The size of the ground state of a spiked oscillator, from energies alone

In the continuum in three dimensions, H = −∇² + V(r) (ħ = 1, mass ½), with V(r) = r² + 1/r⁴. Without its wavefunction, bound the ground state's kinetic energy ⟨T⟩, ⟨r²⟩, ⟨1/r⟩, the probability P of r < 1.5, and the polarizability α, defined by the second-order shift −½αF² under a potential Fz. Each gap is relative to the middle of its interval.

Bounds are rounded outwards (lower ones down, upper ones up), and the least transition energy Δ is rounded down. Gaps and other percentages come from the printed numbers.

Validated node counts give 4.494177 < E < 4.494178 for the ground state, and put the lowest p level above 5.559167. So every dipole transition costs at least Δ = 1.06498. The Thomas–Reiche–Kuhn sum Σ(Eₙ − E)|⟨n|z|0⟩|² = 1 then gives ⟨r²⟩ ≤ 3/Δ ≤ 2.8170 and ⟨T⟩ ≥ 3Δ/4 ≥ 0.79873 (Bertlmann–Martin).

For any f, the ground-state energy E(δ) of H + δf is concave in δ, with slope ⟨f⟩ at 0. So ⟨f⟩ lies between (E(δ) − E)/δ and (E − E(−δ))/δ, which need only lower bounds on E(±δ) and the upper bound on E. A numerical wavefunction was used to choose the size of δ, but any δ gives valid bounds.

For f = T, which changes the mass:
δ | E(δ) above | lower | E(−δ) above | upper | gap
0.1 | 4.62678 | 1.326 | 4.35515 | 1.391 | 4.8%
0.02 | 4.521182 | 1.350 | 4.466917 | 1.364 | 1.0%
0.004 | 4.499599 | 1.3552 | 4.488746 | 1.3580 | 0.21%

For f = r²:
δ | E(δ) above | lower | E(−δ) above | upper | gap
0.05 | 4.620068 | 2.517 | 4.365611 | 2.572 | 2.2%
0.01 | 4.519564 | 2.538 | 4.468684 | 2.550 | 0.47%
0.002 | 4.499263 | 2.5425 | 4.489087 | 2.5455 | 0.12%

For f = 1/r:
δ | E(δ) above | lower | E(−δ) above | upper | gap
0.2 | 4.638541 | 0.7218 | 4.348916 | 0.7264 | 0.64%
0.04 | 4.523122 | 0.72360 | 4.465197 | 0.72453 | 0.13%
0.008 | 4.499969 | 0.72387 | 4.488384 | 0.72425 | 0.052%

For P, f is 1 inside r = 1.5 and 0 outside:
δ | E(δ) above | lower | E(−δ) above | upper | gap
0.5 | 4.73779 | 0.487 | 4.23173 | 0.525 | 7.5%
0.1 | 4.544420 | 0.5024 | 4.443181 | 0.5100 | 1.5%
0.02 | 4.504286 | 0.5054 | 4.484038 | 0.5070 | 0.32%

From ⟨T⟩ ≤ 1.358, Heisenberg's inequality gives ⟨r²⟩ ≥ 2.25/⟨T⟩ ≥ 1.6568, and its Coulomb version gives ⟨1/r⟩ ≤ √⟨T⟩ ≤ 1.1654. The first is exact for a Gaussian and the second for an exponential. At the uncertified true values, ⟨T⟩ ≈ 1.3566, ⟨r²⟩ ≈ 2.5439 and ⟨1/r⟩ ≈ 0.72406, these two inequalities miss by 35% and 61%, while the sum rule misses ⟨r²⟩ by 11% and ⟨T⟩ by 41%.

Altogether 2.5425 ≤ ⟨r²⟩ ≤ 2.5455. Since α = 2Σ|⟨n|z|0⟩|²/(Eₙ − E), Cauchy–Schwarz with the sum rule gives α ≥ ⟨r²⟩²/4.5 ≥ 1.43 (Kirkwood), and replacing each denominator by Δ gives α ≤ 2⟨r²⟩/(3Δ) ≤ 1.60.

The same steps for other parameters, each with its own small δ:
- V = r² + 0.1/r⁴ has Δ = 1.5197 and 1.139 ≤ ⟨T⟩ ≤ 1.417, so 1.587 ≤ ⟨r²⟩ ≤ 1.975, which miss the uncertified 1.9120 by 17% and 3.3%. Concavity gives ⟨r²⟩ ≥ 1.910, so 0.810 ≤ α ≤ 0.867.
- V = r² + 10/r⁴ has Δ = 0.61689 and 0.4626 ≤ ⟨T⟩ ≤ 1.305, so 1.724 ≤ ⟨r²⟩ ≤ 4.864, which miss the uncertified 3.9700 by 57% and 23%. Concavity gives ⟨r²⟩ ≥ 3.968, so 3.49 ≤ α ≤ 5.26.
- V = r² + 100/r⁴ has Δ = 0.31653 and 0.2373 ≤ ⟨T⟩ ≤ 1.268, so 1.774 ≤ ⟨r²⟩ ≤ 9.478, which miss the uncertified 7.0879 by 75% and 34%. Concavity gives ⟨r²⟩ ≥ 7.085, so 11.1 ≤ α ≤ 20.0.